A donor in a parabolic dot

The confinement has ω_x = 0.25, ω_y = 0.5 and ω_z = 2. In effective atomic units and without spin, H = ½p² + 0.03125x² + 0.125y² + 2z² − 1/r. Enclose E, the lowest level with even parity under x → −x, even parity under y → −y and even parity under z → −z, in the 3D continuum.

Bounds, including intermediate ones, are rounded outwards (lower ones down, upper ones up). Gaps and percentages come from the printed numbers.

Expanded, H = H₀ − 1/r with H₀ = ½p² + 0.03125x² + 0.125y² + 2z². Its normal modes have Ω = 0.25 along x; Ω = 0.5 along y; Ω = 2 along z. So its spectrum in the sector starts at E₀ = 1.375.

Dropping the harmonic terms leaves the Coulomb level n = 1, so E ≥ −1/2. Giving 0.325p² to the attraction puts its level n = 1 at −0.5/0.65. Then H₀ − 0.325p² starts at 1.375·√0.35 ≥ 0.813. Together, E ≥ 0.043. From above, the trial function e^(−λr) with nℓ, abs(m) = 1s, 0 has ⟨H⟩ = 0.5λ² − λ + (69/32)/λ², and λ = 1.8 gives E ≤ 0.486.

To prove E ≥ ε, show that H − ε has no negative eigenvalue. For a share t of the kinetic energy, write H − ε = [t(p² + λ²)/2 − 1/r] + W. The bracket is diagonal in the Sturmians, which are Coulomb functions with the common exponent λ and ⟨1/r⟩ = 1. Its entries are tλn − 1, with n = radial nodes + ℓ + 1, so only the first few are negative. If W ≥ 0, then W ≥ WP(PWP)⁻¹PW for any projector P (Aronszajn), and with P on a few Sturmians that leaves a finite matrix. For one function φ, with w = ⟨s, Wφ⟩ on each Sturmian s, the determinant changes sign, so that one negative eigenvalue is lifted, if ⟨φ, Wφ⟩ + Σw²/(tλn − 1) < 0. Sturmians left out of a table have w = 0.

Take t = 0.374, λ = 2.2 and ε = 0.181. Then H₀ − 0.187p² starts at 1.375·√0.626 ≥ 1.0879. That is at least ε + tλ²/2 = 1.08608, so W ≥ 0. For the single Sturmian φ with nℓ, abs(m) = 1s, 0,
  Wφ = [1.3772/r − 2.601 + 0.03125x² + 0.125y² + 2z²]φ.
The table has each operator's element between s and φ at λ = 1. By scaling, w is their sum with the weights −2.601/2.2 ≈ −1.1823, 0.03125/2.2³ ≈ 0.0029348, 0.125/2.2³ ≈ 0.011739 and 2/2.2³ ≈ 0.18783, plus 1.3772 for s = φ.
s (nℓ, abs(m)) | overlap | x² | y² | z² | w | tλn − 1 | w²/(tλn − 1)
1s, 0 | 1 | 1 | 1 | 1 | 0.3974 | −0.1772 | −0.8912
2s, 0 | −√2/2 | −3√2/2 | −3√2/2 | −3√2/2 | 0.4064 | 0.6456 | 0.2558
3s, 0 | 0 | √3 | √3 | √3 | 0.3507 | 1.4684 | 0.08376
3d, 2 | 0 | 3√2/2 | −3√2/2 | 0 | −0.01868 | 1.4684 | 2.4e-4
3d, 0 | 0 | −√6/2 | −√6/2 | √6 | 0.4421 | 1.4684 | 0.1331
4s, 0 | 0 | −1/2 | −1/2 | −1/2 | −0.1013 | 2.2912 | 0.004479
4d, 2 | 0 | −√3/2 | √3/2 | 0 | 0.007625 | 2.2912 | 2.5e-5
4d, 0 | 0 | 1/2 | 1/2 | −1 | −0.1805 | 2.2912 | 0.01422
The last column and ⟨φ, Wφ⟩ = 0.3974 add up to −0.0022 < 0. That lifts the bracket's only negative entry, so E ≥ 0.181.

Now P takes all Sturmians with n ≤ N. The upper bound is Rayleigh–Ritz's in the same shells, with its own λ, and both are checked in interval arithmetic.
N | functions | λ | t | lower | upper | gap/binding | seconds, given λ
1 | 1 | 2.2 | 0.374 | 0.182 | 0.49 | 0.27 | 0.01
2 | 2 | 3 | 0.226 | 0.191 | 0.40 | 0.18 | 0.01
3 | 5 | 2.4 | 0.317 | 0.222 | 0.262 | 0.035 | 0.01
5 | 14 | 3 | 0.2187 | 0.2307 | 0.2378 | 0.0062 | 0.03
7 | 30 | 3 | 0.2182 | 0.23366 | 0.23448 | 7.2e-4 | 0.05
10 | 70 | 3 | 0.2181 | 0.234008 | 0.234085 | 6.7e-5 | 0.1
14 | 168 | 4 | 0.1309 | 0.2340359 | 0.2340402 | 3.8e-6 | 0.3
20 | 440 | 4 | 0.1309 | 0.234039164 | 0.234039203 | 3.4e-8 | 2
The binding energy obeys 1.140960797 ≤ E₀ − E ≤ 1.140960836, and relative gaps use its lower end. The earlier lower bounds fall short of the best upper one by 64% (free atom), 17% (shared kinetic energy) and 4.6% (one-function projection).

Perturbation theory from −1/2 adds 69/32 at first order, and −16.66 (ℓ = 0) and −6315/512 (ℓ = 2) at second order. Its total, −27.3, is below the best lower bound by 2410% of the binding energy.

Keeping only the lowest angular momenta, at N = 10 and the same λ, with t searched afresh:
max ℓ | its weight in ψ at N = 20 (uncertified) | lower | upper
0 | 0.9506 | 0.207 | 0.38
2 | 0.0459 | 0.2313 | 0.251
4 | 0.0032 | 0.23361 | 0.2362
6 | 2.8e-4 | 0.233949 | 0.23433

The best Ritz function's moments (uncertified), with the first trial's in brackets, are ⟨1/r⟩ ≈ 1.47 (1.80), ⟨x²⟩ ≈ 0.519 (0.309), ⟨y²⟩ ≈ 0.447 (0.309) and ⟨z²⟩ ≈ 0.207 (0.309).

Other levels, bounded the same way:
sector | level | lower | upper | level − E ≥ | ≤
even in x, even in y, odd in z | 1 | 2.6074 | 2.6075 | 2.3733 | 2.3735
odd in x, even in y, even in z | 1 | 1.1042 | 1.1044 | 0.8701 | 0.8704
odd in x, even in y, odd in z | 1 | 3.1589 | 3.1591 | 2.9248 | 2.9251

The sector's lowest level of H + gz² is concave in g, and its slope is the mean ⟨z²⟩. So the chords between lower bounds at ±g and E ≤ 0.234039203 enclose that mean.
g | lower at g | lower at −g | mean ≥ | ≤
0.009 | 0.235897557 | 0.232177326 | 0.20648 | 0.20688
0.0009 | 0.234225157 | 0.233853134 | 0.20661 | 0.20675
0.00009 | 0.234057764 | 0.234020561 | 0.20623 | 0.20714